A one-dimensional cluster A₄B with contact forces

The real line holds four bosons A of mass 2 and one particle B of mass 9. H = Σpᵢ²/2mᵢ + Σgᵢⱼδ(xᵢ − xⱼ) over ten pairs (ħ = 1), where g(AA) = −1 and g(AB) = −2. Is A₄B stable, and where is the bottom E of its spectrum?

Decimal bounds, including those on the margin of stability, are rounded outwards (lower ones down, upper ones up). Percentages come from the printed bounds.

A pair of reduced mass μ has the cusp exp(−κ|x|), with κ = −μg: κ(AA) = 1 × 1 = 1 and κ(AB) = 2 × 18/11 = 36/11. So A₂ is bound at −½ × 1 × 1 = −1/2 and AB is bound at −½ × 36/11 × 2 = −36/11.

Hall–Post: the internal kinetic energy is the sum of the pairs' relative ones with weights (mᵢ + mⱼ)/17, and each weight divides that pair's energy. That gives E ≥ −6 × (1/2)/(4/17) − 4 × (36/11)/(11/17) = −15963/484 ≥ −32.9815.

Barta: E is at least the least Hψ/ψ of any positive ψ. The product ψ of the ten cusps cancels every δ, and decays in each gap at the rate a = Σκ of the pairs spanning it. With vᵢ = −∂ᵢ ln ψ/mᵢ, the three orderings up to reflection have
ordering | a | v | Hψ/ψ = −Σ½mv² | probability
AAAAB | 69/11, 116/11, 141/11, 144/11 | −69/22, −47/22, −25/22, −3/22, 16/11 | −4761/484 − 2209/484 − 625/484 − 9/484 − 1152/121 = −3053/121 | 667/2905
AAABA | 69/11, 116/11, 141/11, 69/11 | −69/22, −47/22, −25/22, 8/11, 69/22 | −4761/484 − 2209/484 − 625/484 − 288/121 − 4761/484 = −307/11 | 1392/2905
AABAA | 69/11, 116/11, 116/11, 69/11 | −69/22, −47/22, 0, 47/22, 69/22 | −4761/484 − 2209/484 − 2209/484 − 4761/484 = −3485/121 | 846/2905
The least value, in AABAA, proves E ≥ −3485/121 ≥ −28.8017. The probabilities go as 1/Πa, halved for AABAA with no separate mirror image, and averaging gives E ≤ −2287/83 ≤ −27.5542.

The v need not be a gradient. Squaring ∂ᵢ + mᵢvᵢ proves E ≥ −max Σ½mv² whenever the separation speeds of two neighbours, before and after their exchange, add up to at least −2g: 2 for AA and 4 for AB. The optimum rounds to this, with v reversed and negated in mirror images.
ordering | v | Σ½mv²
AAAAB | −3.23, −2.23, −1.23, −0.23, 1.54 | 27.6438
AAABA | −3.15, −2.15, −1.15, 0.77, 3 | 27.53555
AABAA | −3.08, −2.08, 0, 2.08, 3.08 | 27.6256
In AAABA, for instance, AA has 2 × 1 = 2, AB has 1.92 + 2.08 = 4 with AABAA and BA has 2.23 + 1.77 = 4 with AAAAB. Hence E ≥ −27.6438.

For an upper bound, let the rate in a gap depend freely on the two groups that it separates: a = 6.2 for A–A₃B, 13.5 for B–A₄, 10.5 for A₂–A₂B and 12.9 for AB–A₃.
ordering | probability | v | Σ½mv² | contacts Σga
AAAAB | 0.2215 | −3.1, −2.15, −1.2, −0.3, 1.5 | 25.89 | −6.2 − 10.5 − 12.9 − 27 = −56.6
AAABA | 0.4823 | −3.1, −2.15, −1.2, 67/90, 3.1 | 27.78 | −6.2 − 10.5 − 25.8 − 12.4 = −54.9
AABAA | 0.2962 | −3.1, −2.15, 0, 2.15, 3.1 | 28.47 | −6.2 − 21 − 21 − 6.2 = −54.4
The unrounded entries give E ≤ −27.5663, and sums of 3, 8 and 24 such functions, with identical particles told apart and then symmetrized, give −27.5724, −27.5742 and −27.5750 (5.6 s).

Against E ≤ −27.5750, relative gaps are 20% for Hall–Post, 4.4% for Barta and 0.039% for the unrounded v, whose bound is −27.5857 (10 ms). Uncertified, the optimum's multipliers (and the trial state) give probability 0.485 (0.483) to AAABA, 0.304 (0.300) to AABAA and 0.211 (0.217) to AAAAB, while ⟨δ⟩ is 3.07 (3.06) for AA and 4.59 (4.60) for AB.

The same bound on the fragments gives thresholds of at least −16.5663 for A + A₃B, at least −9.1285 for A₂ + A₂B, −58/11 for AB + A₃ and −5 for B + A₄. So A₄B is stable, by at least 11.0087, or about 40% of |E|.